Intermediate Hamiltonians for the attractive Hellmann potential in two dimensions

In the continuum in two dimensions, H = −½∇² + V(r) in atomic units, with V(r) = −(1 + 4e^(−r))/r. Bound the lowest level E with |m| = 1 and with |m| = 2, by splitting off a solvable Coulomb Hamiltonian H₀ and projecting the rest on N functions. Errors, in brackets, are relative to the binding energy.

Bounds are rounded outwards (lower ones down, upper ones up), and the Sturmians' κ and Z in the safe direction. Errors come from the printed numbers.

Write H = H₀ + W with W > 0. By Cauchy–Schwarz, W ≥ Σ|i⟩(B⁻¹)ᵢⱼ⟨j| for any N functions, where Bᵢⱼ = ⟨i|1/W|j⟩. Bazley takes H₀'s lowest eigenstates, so the levels are bounded below by those of an N×N matrix, but capped at the first level of H₀ that is left out. Ritz's upper bound uses ⟨i|W|j⟩ in place of B⁻¹. Integrals and eigenvalues are enclosed in interval arithmetic, and errors are measured from the middle of a validated node count's interval. The tables give that matrix's lowest eigenvalue, the cap, and the resulting bounds.

For |m| = 1, −2.54589790 < E < −2.54589789, and the next level is between −0.25557 and −0.25556. The base potential −5/r leaves W = 4/r − 4e^(−r)/r. H₀'s levels begin −50/9, −2 and −50/49, and its first two reduced radial functions are r^(3/2) e^(−10r/3) and (1 − 4r/3)r^(3/2) e^(−2r). In the first, ⟨1/W⟩ ≈ 0.3342327, whose inverse 2.99193 replaces ⟨W⟩ = 37040/12167 ≈ 3.04430. For N = 2, with normalized functions, B ≈ [[0.334233, −0.0358826], [−0.0358826, 0.546754]] and B⁻¹ ≈ [[3.01315, 0.197749], [0.197749, 1.84195]].
N | matrix's lowest | cap | lower | Ritz | lower, next level
1 | −2.5636 | −2 | −2.564 (0.71%) | −2.511 (1.4%) | −2.00 (683%)
2 | −2.5587 | −50/49 | −2.559 (0.51%) | −2.5366 (0.37%) | −1.021 (300%)
3 | −2.5572 | −50/81 | −2.558 (0.48%) | −2.5394 (0.26%) | −0.618 (142%)
4 | −2.5565 | −50/121 | −2.557 (0.44%) | −2.5403 (0.22%) | −0.414 (62%)
6 | −2.556003 | −2/9 | −2.557 (0.44%) | −2.5409 (0.20%) | −0.2572 (0.64%)

Bound Coulomb states are not complete, but the Sturmians Sₙ, which are r^(3/2) e^(−κr) times Laguerre polynomials orthonormal in the weight 1/r, are. With a base −Z/r, they make H₀ + ½κ² diagonal, with entries κ(n + 1.5) − Z for n = 0, 1, …. Projecting W on Sₙ/r then proves E ≥ −½κ² if that diagonal plus B⁻¹ is positive, and no omitted entry is negative. Any Z ≥ 5 keeps W positive, and Z is taken about as large as the omitted entries allow. The Ritz column uses its own κ, at which −½κ² is its result. For N = 1, κ = 2.289 and Z = 5.71 give the entries −2.2765 and 0.0125, and B⁻¹ ≈ 2.27746 lifts the first to 0.00096. For N = 2, κ = 2.2587 and Z = 7.9 give the entries −4.51195, −2.25325 and 0.00545. Then B ≈ [[0.2176340, 0.03106074], [0.03106074, 0.2022505]], and the sum [[0.185889, −0.721473], [−0.721473, 2.80191]] has determinant 0.00032.
N | κ | Z | lower | Sturmian Ritz | time
1 | 2.289 | 5.71 | −2.620 (2.9%) | −2.10 (18%) | 40 ms
2 | 2.2587 | 7.9 | −2.5509 (0.20%) | −2.486 (2.4%) | 0.1 s
3 | 2.25673 | 10.1 | −2.54642 (0.021%) | −2.5375 (0.33%) | 0.2 s
4 | 2.256523 | 12.4 | −2.545949 (0.0020%) | −2.5447 (0.047%) | 0.2 s
6 | 2.256502 | 16 | −2.5459007 (0.00011%) | −2.545869 (0.0011%) | 0.4 s
From below, two Sturmians beat the best result with six bound states.

For |m| = 2, −0.130011 < E < −0.130010, and the next level is between −0.05528 and −0.05527. With the base −5/r, H₀'s levels begin −2, −50/49 and −50/81, and its first two reduced radial functions are r^(5/2) e^(−2r) and (1 − 4r/7)r^(5/2) e^(−10r/7). In the first, ⟨1/W⟩ ≈ 0.488632, whose inverse 2.04653 replaces ⟨W⟩ = 2.151424. For N = 2, with normalized functions, B ≈ [[0.488632, −0.0996936], [−0.0996936, 0.870349]] and B⁻¹ ≈ [[2.09550, 0.240028], [0.240028, 1.17646]].
N | matrix's lowest | cap | lower | Ritz | lower, next level
1 | 0.0465 | −50/49 | −1.021 (685%) | 0.152 (217%) | −1.021 (1750%)
2 | −0.1162 | −50/81 | −0.618 (375%) | −0.110 (15%) | −0.618 (1020%)
3 | −0.129301 | −50/121 | −0.414 (218%) | −0.1278 (1.7%) | −0.414 (649%)
4 | −0.130211 | −50/169 | −0.296 (128%) | −0.12970 (0.24%) | −0.296 (436%)
6 | −0.130217 | −50/289 | −0.174 (34%) | −0.12971 (0.23%) | −0.174 (215%)
The cap sets the lower bound on E at N = 1, 2, 3, 4 and 6.

With Sturmians, the entries are κ(n + 2.5) − Z. For N = 1, κ = 1.429 and Z = 5 give the entries −1.4275 and 0.0015, and B⁻¹ ≈ 2.96339 lifts the first to 1.5. For N = 2, κ = 1.112 and Z = 5 give the entries −2.22, −1.108 and 0.004. Then B ≈ [[0.305754, 0.0470724], [0.0470724, 0.315689]], and the sum [[1.12745, −0.499138], [−0.499138, 2.13410]] has determinant 2.2.
N | κ | Z | lower | Sturmian Ritz | time
1 | 1.429 | 5 | −1.022 (686%) | −0.094 (28%) | 60 ms
2 | 1.112 | 5 | −0.619 (376%) | −0.101 (22%) | 0.1 s
3 | 0.91 | 5 | −0.415 (219%) | −0.108 (17%) | 0.2 s
4 | 0.77 | 5 | −0.297 (128%) | −0.114 (12%) | 0.3 s
6 | 0.589 | 5 | −0.174 (34%) | −0.1230 (5.4%) | 0.5 s
From below, these Sturmians don't beat the best result with six bound states.